Eleven spin-½ electrons on Haldane's sphere at 2l = 10 with Coulomb repulsion, total spin 3/2

N = 11 spin-½ electrons share the 11 orbitals of one Landau level on a sphere, a finite shell with l = 5. That is the value 2l = N − 1 of the ferromagnetic ν = 1 state. With n_m the number of pairs of angular momentum 2l − m (spin triplets for odd m, singlets otherwise), and Haldane's pseudopotentials V_m as coefficients,
H = 0.9674 n₀ + 0.4955 n₁ + 0.3812 n₂ + 0.3262 n₃ + 0.2936 n₄ + 0.2722 n₅ + 0.2576 n₆ + 0.2475 n₇ + 0.2406 n₈ + 0.2363 n₉ + 0.2343 n₁₀.
These are the rounded values for 1/r (in units of e²/εℓ) in the n = 0 Landau level, with r the chord in magnetic lengths ℓ and radius √5. There is no neutralizing background. Bound the lowest energy E with total spin S = 3/2.

Bounds are rounded outwards (lower ones down, upper ones up), and the certificate's constant down. Gaps come from the printed numbers, and the shares of the excess are rounded to sum to 100%.

The 11 numbers n_m ≥ 0 sum to 55, of which S(S + 1)/2 + 3N(N − 2)/8 = 39 are triplets. Spread evenly over the pair states they give 22.331, the mean energy of all 81,675 states with S = S_z = 3/2. The best S = 3/2 vector in 5,674 occupation states (2 s) gives E ≤ 20.166. Gaps to the upper bound are given as shares of the 2.165 gained below that mean.

Minimizing ⟨H⟩ over mean n_m, under conditions that every state obeys, bounds E from below. The rank-k density multipole has the square G_k = 11 + 2 Σ R_k(m) n_m ≥ 0, where the 6j symbol in R_k(m) = 11(−1)^m{5 5 10−m; 5 5 k} makes it a polynomial in x = (10 − m)(11 − m)/60 − 1: R₁ = x, R₂ = (60 x² + x − 20)/39. The spin density gives G′_k = 33 + 2 (Σ_triplet − 3 Σ_singlet) R_k n_m ≥ 0.
With G₁ alone, the minimum 17.752 has n₂ = 3.8, n₃ = 39 and n₄ = 12.2, where R₁ ≈ 0.200, −0.067, −0.300 and G₁ = 0.
With G₁ and G₂ alone, the minimum 19.260 has n₁ ≈ 9.30, n₂ = 16, n₃ = 290/17 and n₉ = 139/11, where R₂ ≈ −0.115, −0.446, −0.508, 0.900 and G₁ = G₂ = 0.
With G₁, …, G₃ alone, the minimum 19.645 has n₁ ≈ 14.98, n₂ ≈ 14.66, n₅ = 685/49, n₆ ≈ 1.34 and n₇ = 914/91, where R₃ ≈ −0.462, −0.338, 0.462, 0.295, −0.047 and G₁ = G₂ = G₃ = 0.
With G₁, …, G₄ alone, the minimum 19.717 has n₁ ≈ 17.41, n₂ ≈ 8.03, n₃ ≈ 2.05, n₄ ≈ 2.96, n₅ ≈ 19.54 and n₁₀ ≈ 5.02, where R₄ ≈ −0.462, 0.154, 0.410, 0.154, −0.256, 1.000 and G₁ = G₂ = G₃ = G₄ = 0.
Each row gives the bound, and the multipole that its minimum violates most (relative to its constant term), both from unrounded n_m.
conditions | E ≥ | gap | worst multipole | time
G_k, k ≤ 1 | 17.752 | 112% | G₂ = −41 | <1 ms
G_k, k ≤ 2 | 19.260 | 42% | G₃ = −27 | 1 ms
G_k, k ≤ 3 | 19.645 | 24% | G₄ = −13 | 2 ms
G_k, k ≤ 4 | 19.717 | 21% | G₅ = −13 | 2 ms
G_k, k ≤ 5 | 19.740 | 20% | G₆ = −5.4 | 2 ms
G_k, k ≤ 6 | 19.742 | 20% | G₇ = −1.1 | 3 ms
G_k, k ≤ 8 | 19.743 | 20% | G′₂ = −15 | 4 ms
all G_k, G′_k | 19.743 | 20% | all ≥ 0 | 7 ms
Onsager's choice, subtracting the potential's own multipole expansion, gives 19.741 (gap 20%).

A rounded certificate for the full linear program subtracts
0.1863 G₁ + 0.129 G₂ + 0.0737 G₃ + 0.0344 G₄ + 0.0128 G₅ + 0.0038 G₆ + 0.0008 G₇ − 0.0002 (triplets − 39)
from H, leaving the constant −4.85660 and pair energies ≥ 0.44710. So E ≥ 55·0.44710 − 4.85660 ≥ 19.733. The best trial state's excess of 0.433 over that sits, by unrounded values, in G₁ (29%), G₃ (21%), G₂ (17%), G₄ (17%), G₅ (9%) and G₆ (4%), with the other 3% in smaller terms. The unrounded certificate, which isn't printed, proves the stronger 19.743.

For cubic O, O†O + OO† has no three-body part, so it constrains the n_m too. Its positivity for O = a†a†a† (T1: 25 blocks up to 4×4, 40 ms) gives 19.987 (gap 8.3%). Adding O = a†a†a (T2: 31 blocks up to 11×11, 0.2 s) gives 19.997 (gap 7.8%). In all, 19.997 ≤ E ≤ 20.166, with the lower bound from the run with T2, whose own certificate isn't printed.

The mean n_m for m ≤ 9 at each optimum, and the structure factor from all the unrounded n_m (uncertified):
m | x | spread evenly | linear program | + T1, T2 | best trial
0 | 0.83 | 5.09 | 0.004 | 0.75 | 1.07
1 | 0.50 | 13.47 | 18.94 | 16.97 | 16.39
2 | 0.20 | 4.12 | 0.37 | 3.00 | 3.78
3 | −0.07 | 10.64 | 13.60 | 11.21 | 10.69
4 | −0.30 | 3.15 | 3.52 | 4.14 | 4.45
5 | −0.50 | 7.80 | 4.78 | 6.57 | 6.68
6 | −0.67 | 2.18 | 7.87 | 4.36 | 3.82
7 | −0.80 | 4.96 | 0 | 3.09 | 3.75
8 | −0.90 | 1.21 | 4.10 | 3.13 | 2.38
9 | −0.97 | 2.13 | 1.68 | 1.15 | 1.49
G_k/11 for k = 1, …, 10, linear program: 0, 0, 0, 0, 0, 0, 0, 0.28, 1.61, 1.37.
+ T1, T2: 0.00, 0.07, 0.07, 0.14, 0.22, 0.30, 0.43, 0.55, 0.84, 1.14.
Best trial: 0.06, 0.05, 0.11, 0.19, 0.28, 0.39, 0.51, 0.64, 0.78, 0.93.

The same conditions, spin by spin:
S | E ≥ | E ≤
1/2 | 20.021 | 20.264
3/2 | 19.997 | 20.166
5/2 | 19.958 | 20.066
7/2 | 19.902 | 19.962
9/2 | 19.830 | 19.855
11/2 | 19.743 | 19.744
So the ground state has S = 11/2.